Infinite repulsion and resonating singlets on a graph of seven sites and twelve bonds

N electrons, at most one to a site, have the one-particle Hamiltonian T for each spin. Enclose the lowest eigenvalue E₀ for
  (a) T = (−c₁†c₂ − c₁†c₃ − c₁†c₄ − c₂†c₃ − c₂†c₄ − c₂†c₅ − c₂†c₆ − c₃†c₄ − c₃†c₆ − c₃†c₇ − c₅†c₆ − c₆†c₇ + h.c.) − 2c₂†c₂ − 2c₃†c₃ + c₄†c₄ − 2c₆†c₆ + c₇†c₇; N = 6
  (b) T = (−c₁†c₂ − c₁†c₃ − c₁†c₄ − c₂†c₃ − c₂†c₄ − c₂†c₅ − c₂†c₆ − c₃†c₄ − c₃†c₆ − c₃†c₇ − c₅†c₆ − c₆†c₇ + h.c.) − 2c₂†c₂ − 2c₃†c₃ − 2c₆†c₆; N = 6
  (c) T = (−c₁†c₂ − 2c₁†c₃ − 2c₁†c₄ − 2c₂†c₃ − 2c₂†c₄ − c₂†c₅ − c₂†c₆ − 4c₃†c₄ − c₃†c₆ − c₃†c₇ − c₅†c₆ − c₆†c₇ + h.c.) − 2c₂†c₂ − 8c₃†c₃ − 6c₄†c₄ − 2c₆†c₆; N = 6
  (d) T = (−c₁†c₂ − c₁†c₃ − c₁†c₄ − c₂†c₃ − c₂†c₄ − c₂†c₅ − c₂†c₆ − c₃†c₄ − c₃†c₆ − c₃†c₇ − c₅†c₆ − c₆†c₇ + h.c.) − c₂†c₂ − 2c₃†c₃ − 2c₆†c₆; N = 6

(a) Let P remove double occupancy, so that the Hamiltonian is H = PTP, summed over spins. For b = Σ vᵢcᵢ, the positive operator bPb†, summed over spins, acts as 2Σ vᵢ²(1 − nᵢ) minus the cross terms of b†b (Brandt and Giesekus). With b = c₁ + c₂ + c₃ + c₄, c₂ + c₅ + c₆, c₃ + c₆ + c₇, the vᵢ² add to (1, 2, 2, 1, 1, 2, 1), and
  H = Σ bPb† − 20 + 2n₁ + 2n₂ + 2n₃ + 3n₄ + 2n₅ + 2n₆ + 3n₇.
Filling the six sites with the smallest coefficients gives E₀ ≥ −20 + 13 = −7.

Apply every b† of both spins to the vacuum, and then P. Each Pb† annihilates the result, since Pb†P = Pb† and b†² = 0. Up to a common factor, each b†↑b†↓ places one singlet (i,j) = (c†ᵢ↑c†ⱼ↓ + c†ⱼ↑c†ᵢ↓)/√2 with amplitude vᵢvⱼ. Two coverings of the same sites form loops together, and overlap by (−½)^(N/2 − loops). Each row collects the coverings with the same empty sites:
empty sites | state | squared norm
1 | (2,4)(3,7)(5,6) + (2,5)(3,4)(6,7) | 1 + 1 + 1/2 = 5/2
2 | (1,4)(3,7)(5,6) | 1
3 | (1,4)(2,5)(6,7) | 1
4 | (1,2)(3,7)(5,6) + (1,3)(2,5)(6,7) | 1 + 1 + 1/2 = 5/2
5 | (1,4)(2,6)(3,7) | 1
6 | (1,4)(2,5)(3,7) | 1
7 | (1,4)(2,5)(3,6) | 1
The squares vanish on this state. Its energy is the rest of H with every nᵢ = 1, less the empty sites' coefficients averaged by these norms: ⟨H⟩ = −4 − ((13/2)·2 + (7/2)·3)/10 = −6.35.

Hence −7 ≤ E₀ ≤ −6.35, a gap of 48% of the trial energy's depth below the best single configuration (at −5). Numerically (uncertified) E₀ ≈ −6.4516, so the lower bound has 84% of the slack.

(b) With b = c₁ + c₂ + c₃ + c₄, c₂ + c₅ + c₆, c₃ + c₆ + c₇, the vᵢ² add to (1, 2, 2, 1, 1, 2, 1), and
  H = Σ bPb† − 20 + 2n₁ + 2n₂ + 2n₃ + 2n₄ + 2n₅ + 2n₆ + 2n₇.
Filling the six sites with the smallest coefficients gives E₀ ≥ −20 + 12 = −8.

The projected product has the parts
empty sites | state | squared norm
1 | (2,4)(3,7)(5,6) + (2,5)(3,4)(6,7) | 1 + 1 + 1/2 = 5/2
2 | (1,4)(3,7)(5,6) | 1
3 | (1,4)(2,5)(6,7) | 1
4 | (1,2)(3,7)(5,6) + (1,3)(2,5)(6,7) | 1 + 1 + 1/2 = 5/2
5 | (1,4)(2,6)(3,7) | 1
6 | (1,4)(2,5)(3,7) | 1
7 | (1,4)(2,5)(3,6) | 1
This state is not zero, the squares vanish on it, and it leaves only the costliest sites empty. The bounds meet, so E₀ = −8.

(c) With b = c₁ + c₂ + 2c₃ + 2c₄, c₂ + c₅ + c₆, c₃ + c₆ + c₇, the vᵢ² add to (1, 2, 5, 4, 1, 2, 1), and
  H = Σ bPb† − 32 + 2n₁ + 2n₂ + 2n₃ + 2n₄ + 2n₅ + 2n₆ + 2n₇.
Filling the six sites with the smallest coefficients gives E₀ ≥ −32 + 12 = −20.

The projected product has the parts
empty sites | state | squared norm
1 | 2(2,4)(3,7)(5,6) + 4(2,5)(3,4)(6,7) | 4 + 16 + 4 = 24
2 | 2(1,4)(3,7)(5,6) | 4
3 | 2(1,4)(2,5)(6,7) | 4
4 | (1,2)(3,7)(5,6) + 2(1,3)(2,5)(6,7) | 1 + 4 + 1 = 6
5 | 2(1,4)(2,6)(3,7) | 4
6 | 2(1,4)(2,5)(3,7) | 4
7 | 2(1,4)(2,5)(3,6) | 4
This state is not zero, the squares vanish on it, and it leaves only the costliest sites empty. The bounds meet, so E₀ = −20.

(d) With b = c₁ + c₂ + c₃ + c₄, c₂ + c₅ + c₆, c₃ + c₆ + c₇, the vᵢ² add to (1, 2, 2, 1, 1, 2, 1), and
  H = Σ bPb† − 20 + 2n₁ + 3n₂ + 2n₃ + 2n₄ + 2n₅ + 2n₆ + 2n₇.
Filling the six sites with the smallest coefficients gives E₀ ≥ −20 + 12 = −8.

The projected product has the parts
empty sites | state | squared norm
1 | (2,4)(3,7)(5,6) + (2,5)(3,4)(6,7) | 1 + 1 + 1/2 = 5/2
2 | (1,4)(3,7)(5,6) | 1
3 | (1,4)(2,5)(6,7) | 1
4 | (1,2)(3,7)(5,6) + (1,3)(2,5)(6,7) | 1 + 1 + 1/2 = 5/2
5 | (1,4)(2,6)(3,7) | 1
6 | (1,4)(2,5)(3,7) | 1
7 | (1,4)(2,5)(3,6) | 1
So ⟨H⟩ = −5 − (9·2 + 3)/10 = −71/10 = −7.1.

Hence −8 ≤ E₀ ≤ −7.1, a gap of 43% of the trial energy's depth below the best single configuration (at −5). Numerically E₀ ≈ −7.1533, so the lower bound has 94% of the slack.